Sharing out the kinetic energy in H₇⁶⁺ as a piece of the square lattice

Nuclei 1–7, each of charge 1, are fixed in the xy plane at (0,1), (1,0), (1,1), (2,1), (3,0), (3,1) and (4,1), in units of 0.6. An electron in ℝ³, at distances r₁, …, r₇ from them, has H = −½Δ − 1/r₁ − … − 1/r₇ in atomic units. How well do fragments of fewer than 7 nuclei bound its ground energy E from below?

Bounds are rounded outwards (lower ones down, upper ones up). Gaps, and the percentages of them closed, come from the printed bounds.

The point group C₂v makes the sites within {1,7}, {2,5} and {3,6} equivalent. The distances are
site | to 1 | to 2 | to 3 | to 4 | to 5 | to 6 | to 7
1 | 0 | 0.849 | 0.6 | 1.2 | 1.90 | 1.8 | 2.4
2 | 0.849 | 0 | 0.6 | 0.849 | 1.2 | 1.34 | 1.90
3 | 0.6 | 0.6 | 0 | 0.6 | 1.34 | 1.2 | 1.8
4 | 1.2 | 0.849 | 0.6 | 0 | 0.849 | 0.6 | 1.2

If H is an average of Hamiltonians with charges on fewer sites, E is at least the average of their ground energies, since H's ground state is a trial state for each of these fragments. If each fragment's weight is shared among its images under C₂v, it's enough to match the total charges 2 on {1,7}, 2 on {2,5}, 2 on {3,6} and 1 on {4}. Single atoms do best with charge 7 each and the weights 2/7, 2/7, 2/7 and 1/7, which gives E ≥ −24.5. For more sites, a search with linear programs picks weights, and charges in steps of 0.5. Beyond pairs it skips some sets of sites, favouring the most spread out. Pairs are certified in spheroidal coordinates, larger fragments by Birman–Schwinger.

With nearest-neighbour pairs:
−½Δ − 5/r₁ − 2/r₃ (sites 0.6 apart) ≥ −15.94, weight 2/5
−½Δ − 5/r₂ − 2/r₃ (sites 0.6 apart) ≥ −15.94, weight 2/5
−½Δ − 2/r₃ − 5/r₄ (sites 0.6 apart) ≥ −15.94, weight 1/5
The charges add up: (2/5)(5) = 2 on {1,7}; (2/5)(5) = 2 on {2,5}; (2/5)(2) + (2/5)(2) + (1/5)(2) = 2 on {3,6}; (1/5)(5) = 1 on {4}. So E ≥ −(2/5)(15.94) − (2/5)(15.94) − (1/5)(15.94) ≥ −15.94.

With all pairs:
−½Δ − 3.5/r₁ − 3.5/r₄ (sites 1.2 apart) ≥ −9.55, weight 2/7
−½Δ − 3.5/r₁ − 3.5/r₅ (sites 1.90 apart) ≥ −8.07, weight 1/7
−½Δ − 3.5/r₁ − 3.5/r₆ (sites 1.8 apart) ≥ −8.19, weight 1/7
−½Δ − 3.5/r₂ − 3.5/r₆ (sites 1.34 apart) ≥ −9.11, weight 3/7
The charges add up: (2/7)(3.5) + (1/7)(3.5) + (1/7)(3.5) = 2 on {1,7}; (1/7)(3.5) + (3/7)(3.5) = 2 on {2,5}; (1/7)(3.5) + (3/7)(3.5) = 2 on {3,6}; (2/7)(3.5) = 1 on {4}. So E ≥ −(2/7)(9.55) − (1/7)(8.07) − (1/7)(8.19) − (3/7)(9.11) ≥ −8.96.

With triples:
−½Δ − 2.5/r₁ − 2/r₂ − 3/r₆ (sites 0.849, 1.8, 1.34 apart) ≥ −7.91, weight 19/66
−½Δ − 2.5/r₁ − 2/r₄ − 2/r₅ (sites 1.2, 1.90, 0.849 apart) ≥ −6.68, weight 9/22
−½Δ − 3/r₁ − 2.5/r₄ − 2.5/r₅ ≥ −8.96, weight 2/33
−½Δ − 2.5/r₁ − 2/r₄ − 2.5/r₇ (sites 1.2, 2.4, 1.2 apart) ≥ −6.52, weight 1/66
−½Δ − 2/r₂ − 2/r₃ − 3/r₆ (sites 0.6, 1.34, 1.2 apart) ≥ −8.32, weight 5/22
The charges add up: (19/66)(2.5) + (9/22)(2.5) + (2/33)(3) + (1/66)(5) = 2 on {1,7}; (19/66)(2) + (9/22)(2) + (2/33)(2.5) + (5/22)(2) = 2 on {2,5}; (19/66)(3) + (5/22)(5) = 2 on {3,6}; (9/22)(2) + (2/33)(2.5) + (1/66)(2) = 1 on {4}. So E ≥ −(19/66)(7.91) − (9/22)(6.68) − (2/33)(8.96) − (1/66)(6.52) − (5/22)(8.32) ≥ −7.55.

With quadruples:
−½Δ − 1.5/r₁ − 1.5/r₂ − 2/r₄ − 2.5/r₇ (sites 0.849, 1.2, 2.4, 0.849, 1.90, 1.2 apart) ≥ −7.28, weight 1/2
−½Δ − 1/r₂ − 2/r₃ − 1/r₅ − 2/r₆ (sites 0.6, 1.2, 1.34, 1.34, 1.2, 0.6 apart) ≥ −6.46, weight 3/8
−½Δ − 2/r₂ − 2/r₃ − 2/r₅ − 2/r₆ ≥ −9.28, weight 1/8
The charges add up: (1/2)(4) = 2 on {1,7}; (1/2)(1.5) + (3/8)(2) + (1/8)(4) = 2 on {2,5}; (3/8)(4) + (1/8)(4) = 2 on {3,6}; (1/2)(2) = 1 on {4}. So E ≥ −(1/2)(7.28) − (3/8)(6.46) − (1/8)(9.28) ≥ −7.23.

All 7 nuclei together, with 12 Sturmian shells each, give −6.9693 ≤ E ≤ −6.9651 in 2.4 s. Gaps are measured from −6.9651.
fragments | site sets tried | lower | gap/(−E) | previous gap closed | added time
atoms | 4 | −24.5 | 252% | – | –
nearest-neighbour pairs | 3 | −15.94 | 129% | 49% | 0.3 s
all pairs | 12 | −8.96 | 29% | 78% | 0.4 s
triples | 13 | −7.55 | 8.4% | 71% | 15 s
quadruples | 9 | −7.23 | 3.8% | 55% | 21 s

By weight, the chosen pairs are 1.45 apart, against 1.16 over all 21 pairs. Searching again without one pair and its equivalents takes −8.96 to −9.17 for {1,4}, −9.13 for {2,6}, −9.03 for {1,5} and −9.01 for {1,6}. The pair bound lets each fragment choose its own state, with these uncertified moments:
state | ⟨−½Δ⟩ | ⟨1/r⟩ at 1,7 | ⟨1/r⟩ at 2,5 | ⟨1/r⟩ at 3,6 | ⟨1/r⟩ at 4
{1,4}, charges 3.5, 3.5 | 5.35 | 2.13 | – | – | 2.13
{1,5}, charges 3.5, 3.5 | 5.76 | 1.97 | 1.97 | – | –
{1,6}, charges 3.5, 3.5 | 5.69 | 1.98 | – | 1.98 | –
{2,6}, charges 3.5, 3.5 | 5.37 | – | 2.07 | 2.07 | –
all 7 | 2.2 | 0.909 | 1.28 | 1.48 | 1.81
On average they pay 5.47 of kinetic energy for 14.4 of attraction, where the real state pays 2.2 for 9.2.

The nuclei repel by at least 22.11, so the −15.94 from nearest-neighbour pairs, unlike the atoms' bound, puts this geometry above −0.5, the energy of hydrogen and 6 distant bare nuclei.